Bounds on the spin states of a linear trimer of face-sharing t₂g ions with five electrons

The cluster has nine orbitals and five electrons, with model parameters in eV:
- ions A, B and C: orbitals a, e and e′ at ε = 0; U = 3, J = 0.7
Each atom has Σ εᵢnᵢ + U Σ nᵢ↑nᵢ↓, plus Kanamori's (U − 5J/2)nᵢnⱼ − 2J Sᵢ·Sⱼ + J(c†ᵢ↑c†ᵢ↓cⱼ↓cⱼ↑ + h.c.) for each pair of its orbitals. The hopping −t Σσ (c†ᵢσ cⱼσ + h.c.) has t = 0.2 for A(a)–B(a) and B(a)–C(a); t = −0.05 for A(e)–B(e), A(e′)–B(e′), B(e)–C(e) and B(e′)–C(e′).

E(S) is this finite model's lowest energy with total spin S, measured from 1.8 eV, the rounded minimum without hopping. Which spin is lowest, and how much of the Hilbert space does a proof need?

Bounds are rounded outwards (lower ones down, upper ones up). Differences and percentages come from the printed numbers.

Write n(s) for an atom with n electrons and spin s. The atomic multiplets used below are
- A, B and C: 0(0) at 0; 1(1/2) at 0; 2(1) at 0.9; 2(0) at 2.3; 3(3/2) at 2.7; 3(1/2) at 4.8 and 6.2

Sort the states of spin S into classes by the multiplet on each atom, merging classes that differ by a symmetry of the bond pattern. If a state's parts have lengths xₖ, then ⟨H⟩ ≥ Σ fₖxₖ² − 2Σ τₖₗxₖxₗ, where fₖ is class k's atomic energy and τₖₗ, for l < k, is the norm of the hopping between two classes. So this comparison matrix's lowest eigenvalue bounds E(S) from below. H also conserves the parity of the electron count in each of {A(a), B(a), C(a)}, {A(e), B(e), C(e)} and {A(e′), B(e′), C(e′)}, so each parity sector can have its own matrix, and E(S) is at least the least of their bounds. Numerically a lowest state lies in (even, even, odd) for S = 1/2 and (even, odd, even) for S = 3/2 and 5/2. There the matrix has 53 classes for S = 1/2, 29 classes for S = 3/2 and seven classes for S = 5/2, of which the table lists the main ones.

class | A B C | f | τ to earlier rows, S = 1/2 | τ to earlier rows, S = 3/2 | τ to earlier rows, S = 5/2 | x² at the bound, S = 5/2 | true weight
1 | 2(1) 1(1/2) 2(1) | 0 | – | – | – | 0.422 | 0.479
2 | 2(1) 2(1) 1(1/2) | 0 | 0.263 to 1 | 0.283 to 1 | 0.302 to 1 | 0.533 | 0.509
3 | 1(1/2) 3(3/2) 1(1/2) | 0.9 | 0.126 to 2 | 0.211 to 2 | 0.218 to 2 | 0.016 | 0.006
4 | 3(3/2) 1(1/2) 1(1/2) | 0.9 | 0.119 to 2 | 0.206 to 2 | 0.206 to 2 | 0.018 | 0.002
5 | 2(0) 2(1) 1(1/2) | 1.4 | 0.264 to 3 | 0.210 to 3 | no such state | – | –
6 | 2(1) 1(1/2) 2(0) | 1.4 | 0.206 to 2, 0.111 to 5 | 0.206 to 2, 0.222 to 5 | no such state | – | –
7 | 2(1) 2(0) 1(1/2) | 1.4 | 0.217 to 1, 0.197 to 4, 0.143 to 6 | 0.241 to 1, 0.197 to 4, 0.143 to 6 | no such state | – | –
8 | 2(1) 3(3/2) 0(0) | 1.8 | 0.212 to 2 | 0.212 to 2 | 0.212 to 2 | 0.005 | 0.002
9 | 3(3/2) 0(0) 2(1) | 1.8 | 0.214 to 1, 0.206 to 4 | 0.216 to 1, 0.206 to 4 | 0.218 to 1, 0.206 to 4 | 0.006 | 0.002
10 | 1(1/2) 3(1/2) 1(1/2) | 3 | 0.247 to 2, 0.168 to 5, 0.209 to 7 | 0.211 to 2, 0.193 to 5, 0.214 to 7 | no such state | – | –
11 | 3(1/2) 1(1/2) 1(1/2) | 3 | 0.206 to 2, 0.206 to 5, 0.143 to 7 | 0.168 to 2, 0.206 to 5, 0.143 to 7 | no such state | – | –
12 | 2(1) 3(1/2) 0(0) | 3.9 | 0.203 to 2, 0.203 to 7 | 0.203 to 2, 0.203 to 7 | no such state | – | –
13 | 3(1/2) 0(0) 2(1) | 3.9 | 0.222 to 1, 0.203 to 6, 0.206 to 11 | 0.247 to 1, 0.203 to 6, 0.206 to 11 | no such state | – | –
14 | 1(1/2) 3(1/2) 1(1/2) | 4.4 | 0.250 to 2, 0.145 to 5, 0.132 to 7 | 0.213 to 2, 0.168 to 5, 0.152 to 7 | no such state | – | –
the rest | … | … | … | … | … | 0.0002 | 0.00002

With their entries unrounded, the whole matrices' lowest eigenvalues are at least −0.3997, −0.4413 and −0.3651. Next, keep all states below a cut in f. Alone they give an upper bound. Keeping their coupling to the rest, whose own block is replaced by floors from its comparison matrix, gives a lower bound. For S = 5/2 the cuts keep 108, 126, 126 and 126 of 126 states. The last row is a verified diagonalization, and the others took 22 s in all.

method | E(1/2) | E(3/2) | E(5/2)
classes by charge alone | ≥ −0.5789 | ≥ −0.5476 | ≥ −0.3895
classes by multiplet | ≥ −0.4188 | ≥ −0.4681 | ≥ −0.3895
classes by multiplet and parity | ≥ −0.3997 | ≥ −0.4413 | ≥ −0.3651
cut at 1 eV | [−0.3393, −0.2646] | [−0.3380, −0.2875] | [−0.3183, −0.3096]
cut at 3 eV | [−0.3056, −0.2795] | [−0.3119, −0.2990] | [−0.3183, −0.3182]
cut at 6 eV | [−0.3005, −0.3002] | [−0.3113, −0.3111] | [−0.3183, −0.3182]
cut at 10 eV | [−0.3004, −0.3003] | [−0.3113, −0.3112] | [−0.3183, −0.3182]
all states | [−0.30040, −0.30039] | [−0.31123, −0.31122] | [−0.31821, −0.31820]

For S = 5/2 the multiplet bound in the sector shown misses the last row's upper end by 0.0469 eV, or 15% of |E(5/2)|, which measures the gain from hopping. Making the true state's couplings between classes all negative changes nothing, so the slack comes from its parts not attaining the norms and floors. The ground state is a sextet, and the quartet is 6.97 to 6.99 meV higher. Given its upper bound, the rows down to the cut at 3 eV already exclude the other spins shown. Comparing the bounds by multiplet and parity with each other would wrongly favour S = 3/2.

With every hopping scaled, the bound by multiplet and parity and a numerical eigenvector give these brackets.

factor | E(1/2) | E(3/2) | E(5/2) | width/|E(5/2)|
0.25 | [−0.0739, −0.0680] | [−0.0806, −0.0725] | [−0.0800, −0.0765] | 4.6%
0.5 | [−0.165, −0.140] | [−0.182, −0.148] | [−0.169, −0.155] | 9.0%
1.5 | [−0.709, −0.478] | [−0.773, −0.488] | [−0.582, −0.488] | 19%
2 | [−1.089, −0.676] | [−1.159, −0.680] | [−0.813, −0.663] | 23%